Symmetry sectors of the t–J model on a square pyramid

The bonds ⟨ij⟩ are 1–2, 1–4, 1–5, 2–3, 2–5, 3–4, 3–5, 4–5. N electrons, at most one to a site, hop with amplitude −t and interact by Σ J(Sᵢ·Sⱼ − nᵢnⱼ/4). Enclose the lowest eigenvalue E₀, and find its symmetry, for
  (a) N = 4; t = 1; J = 2
  (b) N = 4; t = 3 on 1–2, 1–4, 2–3, 3–4 and −1 elsewhere; J = 1 on 1–2, 1–4, 2–3, 3–4 and 6 elsewhere

Bounds are rounded outwards (lower ones down, upper ones up), and the distance from E₀ to the levels of any other sector is rounded down.

(a) Label an empty site 0, and order the creation operators by site, ↑ before ↓. A symmetry relabels them, and reordering gives a sign. Take Sᶻ = 0, which every multiplet has. Split the 30 states by their signs under the site swap (1 2)(3 4), the site swap (1 3)(2 4) and ↑ ↔ ↓. In a sector, the amplitudes of a few configurations fix the rest, and each row below gives Hψ at one of them.

Sector (+ + +), on ↑↑↓↓0, ↑↑↓0↓, ↑↓↑↓0, ↑↓↑0↓, ↑↓↓↑0, ↑↓↓0↑: [[−2, −4, 2, 0, 0, 0], [−1, −2, 0, 3, 0, 1], [2, 0, −4, −4, 2, 0], [0, 3, −1, −4, 0, 3], [0, 0, 2, 0, −2, −4], [0, 1, 0, 3, −1, −2]]. Its characteristic polynomial is x⁶ + 16x⁵ + 65x⁴ − 66x³ − 776x² − 1016x − 304 = (x² − 2x − 4)(x² + 5x + 2)(x² + 13x + 38). The factor x² + 13x + 38 first vanishes at −13/2 − √17/2 ≈ −8.56, x² + 5x + 2 first vanishes at −5/2 − √17/2 ≈ −4.56 and x² − 2x − 4 first vanishes at 1 − √5 ≈ −1.24. The lowest root is −13/2 − √17/2 ≈ −8.5616.

Sector (+ + −), on ↑↑↓0↓, ↑↓↑0↓, ↑↓↓0↑: [[−2, 1, 1], [1, −4, −1], [1, −1, −2]]. Each diagonal entry, less the sizes of the rest of its row, gives the start of a Gershgorin disc: −4, −6, −4. So no level is below −6.

Sector (+ − +), on ↑↑↓0↓, ↑↓↑0↓, ↑↓↓0↑: [[−2, 1, 1], [1, −4, 3], [1, 3, −4]]. Gershgorin's discs start at −4, −8, −8. So no level is below −8.

Sector (+ − −), on ↑↑↓↓0, ↑↑↓0↓, ↑↓↑0↓, ↑↓↓0↑: [[−2, −4, 0, 0], [−1, −2, −1, 1], [0, −1, −4, −1], [0, 1, −1, −4]]. Gershgorin's discs start at −6, −5, −6, −6. So no level is below −6.

Sector (− + +), on ↑↑↓0↓, ↑↓↑0↓, ↑↓↓0↑: [[−4, 1, 1], [1, −4, 1], [1, 1, −4]]. Gershgorin's discs start at −6, −6, −6. So no level is below −6.

Sector (− + −), on ↑↑↓0↓, ↑↓↑↓0, ↑↓↑0↓, ↑↓↓0↑: [[−4, 0, −1, 1], [0, −4, −4, 0], [−1, −1, −4, 1], [1, 0, 1, −4]]. Gershgorin's discs start at −6, −8, −7, −6. So no level is below −8.

Sector (− − +), on ↑↑↓0↓, ↑↓↑0↓, ↑↓↓0↑: [[−4, 3, 1], [3, −4, 1], [1, 1, −2]]. Gershgorin's discs start at −8, −8, −4. So no level is below −8.

Sector (− − −), on ↑↑↓0↓, ↑↓↑0↓, ↑↓↓↑0, ↑↓↓0↑: [[−4, 1, 0, 1], [1, −4, 0, 1], [0, 0, −2, −4], [1, 1, −1, −2]]. Gershgorin's discs start at −6, −6, −6, −5. So no level is below −6.

So E₀ = −13/2 − √17/2 ≈ −8.5616, in sector (+ + +). Every level of the other sectors is at least 0.56 higher. Under ↑ ↔ ↓, total spin S has the sign (−1)^(N/2 − S). The spin is even.

(b) Split the 30 states by their signs under the site swap (1 2)(3 4), the site swap (1 3)(2 4) and ↑ ↔ ↓.

Sector (+ + +), on ↑↑↓↓0, ↑↑↓0↓, ↑↓↑↓0, ↑↓↑0↓, ↑↓↓↑0, ↑↓↓0↑: [[−1, 4, 1, 0, 0, 0], [1, −7/2, 0, 13/2, 0, 3], [1, 0, −2, 4, 1, 0], [0, 13/2, 1, −7, 0, 13/2], [0, 0, 1, 0, −1, 4], [0, 3, 0, 13/2, 1, −7/2]]. Its polynomial is x⁶ + 18x⁵ + (59/4)x⁴ − (1515/2)x³ − (9799/4)x² − (3615/2)x − 365 = (x² − 6x − 4)(x² + (15/2)x + 5/2)(x² + (33/2)x + 73/2). The factor x² + (33/2)x + 73/2 first vanishes at −33/4 − √505/4 ≈ −13.87, x² + (15/2)x + 5/2 first vanishes at −15/4 − √185/4 ≈ −7.15 and x² − 6x − 4 first vanishes at 3 − √13 ≈ −0.61. The lowest root is −33/4 − √505/4 ≈ −13.8681.

Sector (+ + −), on ↑↑↓0↓, ↑↓↑0↓, ↑↓↓0↑: [[−7/2, 1/2, 3], [1/2, −7, −1/2], [3, −1/2, −7/2]]. Gershgorin's discs start at −7, −8, −7. So no level is below −8.

Sector (+ − +), on ↑↑↓0↓, ↑↓↑0↓, ↑↓↓0↑: [[−7/2, 1/2, 3], [1/2, −7, 13/2], [3, 13/2, −19/2]]. Its polynomial is x³ + 20x² + (291/4)x = x(x² + 20x + 291/4). The lowest root is −10 − √109/2 ≈ −15.2202.

Sector (+ − −), on ↑↑↓↓0, ↑↑↓0↓, ↑↓↑0↓, ↑↓↓0↑: [[−1, 4, 0, 0], [1, −7/2, −11/2, 3], [0, −11/2, −7, −1/2], [0, 3, −1/2, −19/2]]. Gershgorin's discs start at −5, −13, −13, −13. So no level is below −13.

Sector (− + +), on ↑↑↓0↓, ↑↓↑0↓, ↑↓↓0↑: [[−19/2, 1/2, 3], [1/2, −7, 1/2], [3, 1/2, −19/2]]. Gershgorin's discs start at −13, −8, −13. So no level is below −13.

Sector (− + −), on ↑↑↓0↓, ↑↓↑↓0, ↑↓↑0↓, ↑↓↓0↑: [[−19/2, 0, −11/2, 3], [0, −2, 4, 0], [−11/2, 1, −7, 11/2], [3, 0, 11/2, −19/2]]. Its polynomial is x⁴ + 28x³ + (807/4)x² + 407x + 26 = (x + 13/2)(x³ + (43/2)x² + 62x + 4). At x = −18.09 − u, x³ + (43/2)x² + 62x + 4 is −(u³ + 32.77u² + 265.8743u + 1.66…), which has no zero for u ≥ 0, and at x = −18.08 it has the other sign, about 0.99. The factor x + 13/2 vanishes at −13/2 = −6.5. So the lowest root lies between −18.09 and −18.08.

Sector (− − +), on ↑↑↓0↓, ↑↓↑0↓, ↑↓↓0↑: [[−19/2, 13/2, 3], [13/2, −7, 1/2], [3, 1/2, −7/2]]. Its polynomial is that of (+ − +).

Sector (− − −), on ↑↑↓0↓, ↑↓↑0↓, ↑↓↓↑0, ↑↓↓0↑: [[−19/2, 1/2, 0, 3], [1/2, −7, 0, 11/2], [0, 0, −1, 4], [3, 11/2, 1, −7/2]]. Gershgorin's discs start at −13, −13, −5, −13. So no level is below −13.

So −18.09 ≤ E₀ ≤ −18.08, in sector (− + −). Every level of the other sectors is at least 2.85 higher. The spin is odd.